NO¹⁴⁺ at a bond length of 0.5, 5gσ state: a lower bound for an excited state, by cutting at its nodes

An electron moves around two fixed nuclei on the z axis: A, of charge 8, at z = −0.25, and B, of charge 7, at z = 0.25. Its distances are a from A and b from B. In atomic units, without the constant Coulomb energy between A and B,
  H = −∇²/2 + V, with V = −8/a − 7/b.
Use the prolate spheroidal coordinates λ = 2(a + b) and μ = 2(a − b), and let p = λ² − μ², so that λ ≥ 1, −1 ≤ μ ≤ 1 and V = 4μ/p − 60λ/p. The eigenfunctions with angular momentum 0 about the axis can be taken to be a function of λ times a function of μ. E is the energy of the one with no nodes in λ and four nodes in μ, named here by its united-atom limit. Numerically, E ≈ −4.57567 (computed). The task is to prove E ≥ −4.59 without a basis set.

On functions of λ and μ, 0.125p(H + 4.59) acts as the sum of
  L = −(λ² − 1)∂²/∂λ² − 2λ∂/∂λ + 0.57375λ² − 7.5λ and
  M = −(1 − μ²)∂²/∂μ² + 2μ∂/∂μ + 0.5μ − 0.57375μ².
Let F be L's eigenvalue with no nodes, and G be M's with four nodes. If −4.59 is replaced by a higher energy, F + G falls, because p > 0, and it vanishes at E. So the claim is that F + G ≥ 0. Numerically F ≈ −19.6440 and G ≈ 19.7116, so the two lower bounds can afford to lose 0.0676 between them.

To bound an eigenvalue with n nodes, cut the range at any n points. Vanishing there is n conditions, so by the min–max principle the eigenvalue is at least the lowest of the pieces' own lowest eigenvalues, for functions that vanish at the cuts. Nothing is lost if the cuts are at the true nodes. By Barta's inequality, a piece's lowest eigenvalue is at least the infimum of w = Lφ/φ, or Mφ/φ, for any smooth φ that is positive inside it. Take φ to be exp(−S) times a factor that vanishes at the cuts, with separate coefficients in S on each piece. Each round works on one variable, and first tries moving its cuts, if any are free to move. If there are none, or that wins back too little of the loss, it adds a term instead. The terms to try are drawn at random from a short list, with some constants sized from the computed mean of λ. They are judged by the total over the pieces, since moving the cuts can share out a gain. Optimized values are only computed. The losses come from the printed numbers, as does the final percentage, which is rounded up.

λ needs no cut.
On λ ≥ 1, with φ = exp(−αλ),
  w = −α²(λ² − 1) + (2α − 7.5)λ + 0.57375λ².
The best choice is α ≈ 0.157, for which inf w ≈ −23.5.

First cut μ at the nodes of the united atom's spherical harmonic, μ = −0.86, −0.34, 0.34 and 0.86.
On −1 ≤ μ ≤ −0.86, with φ = (−0.86 − μ) exp(−αμ),
  w = −α²(1 − μ²) + (0.5 − 2α)μ − 0.57375μ² − 2α(1 − μ²)/(−0.86 − μ) − 2μ/(−0.86 − μ).
The best choice is α ≈ 2.81, for which inf w ≈ 18.56.
On −0.86 ≤ μ ≤ −0.34, with φ = (0.86 + μ)(−0.34 − μ) exp(−αμ),
  w = −α²(1 − μ²) + (0.5 − 2α)μ − 0.57375μ² − (−2 + 2.4μ + 6μ²)/((0.86 + μ)(−0.34 − μ)) + 2α(1 − μ²)(−1.2 − 2μ)/((0.86 + μ)(−0.34 − μ)).
The best choice is α ≈ 1.65, for which inf w ≈ 18.63.
On −0.34 ≤ μ ≤ 0.34, with φ = (0.34 + μ)(0.34 − μ) exp(−αμ),
  w = −α²(1 − μ²) + (0.5 − 2α)μ − 0.57375μ² − (6μ² − 2)/((0.34 + μ)(0.34 − μ)) − 4αμ(1 − μ²)/((0.34 + μ)(0.34 − μ)).
The best choice is α ≈ 0.011, for which inf w ≈ 17.30.
On 0.34 ≤ μ ≤ 0.86, with φ = (0.86 − μ)(μ − 0.34) exp(−αμ),
  w = −α²(1 − μ²) + (0.5 − 2α)μ − 0.57375μ² − (−2 − 2.4μ + 6μ²)/((0.86 − μ)(μ − 0.34)) + 2α(1 − μ²)(1.2 − 2μ)/((0.86 − μ)(μ − 0.34)).
The best choice is α ≈ −1.63, for which inf w ≈ 19.25.
On 0.86 ≤ μ ≤ 1, with φ = (μ − 0.86) exp(−αμ),
  w = −α²(1 − μ²) + (0.5 − 2α)μ − 0.57375μ² + 2α(1 − μ²)/(μ − 0.86) + 2μ/(μ − 0.86).
The best choice is α ≈ −2.80, for which inf w ≈ 19.52.

Round 1. The bounds lose 3.9 on F and 2.4 on G, so work on F. The best S is about 0.16λ, for which w is −7.2, −12.1, −18.7, −22.6 and 25.5 at λ = 1.1, 2, 3.6, 7.8 and 16. Try another term in S:
  term | inf w
  1/(5 + λ) | −19.990
  ln(5 + λ) | −21.380
  λ³ | not tried, as it would send w to −∞ for large λ
  ln(λ) | −19.674
Keep ln(λ), so that S = αλ + β ln(λ).

Round 2. The bounds lose 0.030 on F and 2.4 on G, so work on G. The lowest piece is −0.34 ≤ μ ≤ 0.34. A piece's level rises as it shrinks, so adjust the cuts numerically, towards equal bounds. Rounded, the new cuts are at μ = −0.86, −0.339, 0.317 and 0.853, and inf w on the pieces is 18.56, 18.58, 18.58, 18.62 and 18.55.

Round 3. The bounds lose 0.030 on F and 1.2 on G, so work on G. An attempt to move the cuts gains little. The piece whose bound is furthest below its own computed level is −0.339 ≤ μ ≤ 0.317, where the best S is about 0.02μ, for which w is 80.0, 21.8, 18.6, 21.5 and 45.9 at μ = −0.31, −0.16, −0.01, 0.13 and 0.26. Try another term in S:
  term | inf w on each piece
  μ³ | 18.78, 19.21, 18.65, 19.27, 18.77
  ln(1 + μ²) | 18.68, 19.33, 21.30, 19.41, 18.67
  μ⁴ | 18.78, 19.08, 18.59, 19.13, 18.76
Keep ln(1 + μ²), which has the highest total, so that S = αμ + β ln(1 + μ²).

Round 4. The bounds lose 0.030 on F and 1.0 on G, so work on G. The lowest piece is 0.853 ≤ μ ≤ 1. A piece's level rises as it shrinks, so adjust the cuts numerically, towards equal bounds. Rounded, the new cuts are at μ = −0.8657, −0.3526, 0.3303 and 0.8593, and inf w on the pieces is 19.551, 19.545, 19.544, 19.548 and 19.543.

Round 5. The bounds lose 0.030 on F and 0.17 on G, so work on G. An attempt to move the cuts gains little. The piece whose bound is furthest below its own computed level is −0.3526 ≤ μ ≤ 0.3303, where the best S is about 0.0617μ + 1.27 ln(1 + μ²), for which w is 31.32, 19.57, 19.69, 19.55 and 24.42 at μ = −0.32, −0.17, −0.01, 0.14 and 0.28. Try another term in S:
  term | inf w on each piece
  1/(2 − μ) | 19.682, 19.685, 19.561, 19.685, 19.672
  μ⁴ | 19.682, 19.689, 19.789, 19.687, 19.673
  ln(2 − μ) | 19.682, 19.684, 19.570, 19.687, 19.673
Keep μ⁴, which has the highest total, so that S = αμ + β ln(1 + μ²) + γμ⁴.

Round 6. The bounds lose 0.030 on F and 0.039 on G, so work on G. The lowest piece is 0.8593 ≤ μ ≤ 1. A piece's level rises as it shrinks, so adjust the cuts numerically, towards equal bounds. Rounded, the new cuts are at μ = −0.86585, −0.35318, 0.33105 and 0.85953, and inf w on the pieces is 19.7061, 19.7074, 19.7067, 19.7061 and 19.7071.

The bounds are now about −19.6745 and 19.7061, whose sum is safely positive. So it is enough to prove F ≥ −19.69 and G ≥ 19.69. On each piece, try subsets of the terms, and keep the fewest that leave room for rounding. Round their coefficients one at a time, optimizing the rest again. With these rounded coefficients, each piece's inequality is one for a polynomial on an interval, and is proved by Bernstein subdivision:
  λ ≥ 1: φ = exp(−S) with S = 0.755λ − 3.9 ln(λ) gives w ≥ −19.69
  −1 ≤ μ ≤ −0.86585: φ = (−0.86585 − μ) exp(−S) with S = 18.01μ + 14 ln(1 + μ²) + 0.27μ⁴ gives w ≥ 19.69
  −0.86585 ≤ μ ≤ −0.35318: φ = (0.86585 + μ)(−0.35318 − μ) exp(−S) with S = 3.47μ + 1.77 ln(1 + μ²) + 0.08μ⁴ gives w ≥ 19.69
  −0.35318 ≤ μ ≤ 0.33105: φ = (0.35318 + μ)(0.33105 − μ) exp(−S) with S = 0.06μ + 1.31 ln(1 + μ²) + 1.6μ⁴ gives w ≥ 19.69
  0.33105 ≤ μ ≤ 0.85953: φ = (0.85953 − μ)(μ − 0.33105) exp(−S) with S = −3.264μ + 1.68 ln(1 + μ²) + 0.08μ⁴ gives w ≥ 19.69
  0.85953 ≤ μ ≤ 1: φ = (μ − 0.85953) exp(−S) with S = −16.77μ + 13 ln(1 + μ²) + 0.25μ⁴ gives w ≥ 19.69
Hence F + G ≥ 0, and E ≥ −4.59, which is within 0.32% of the computed E.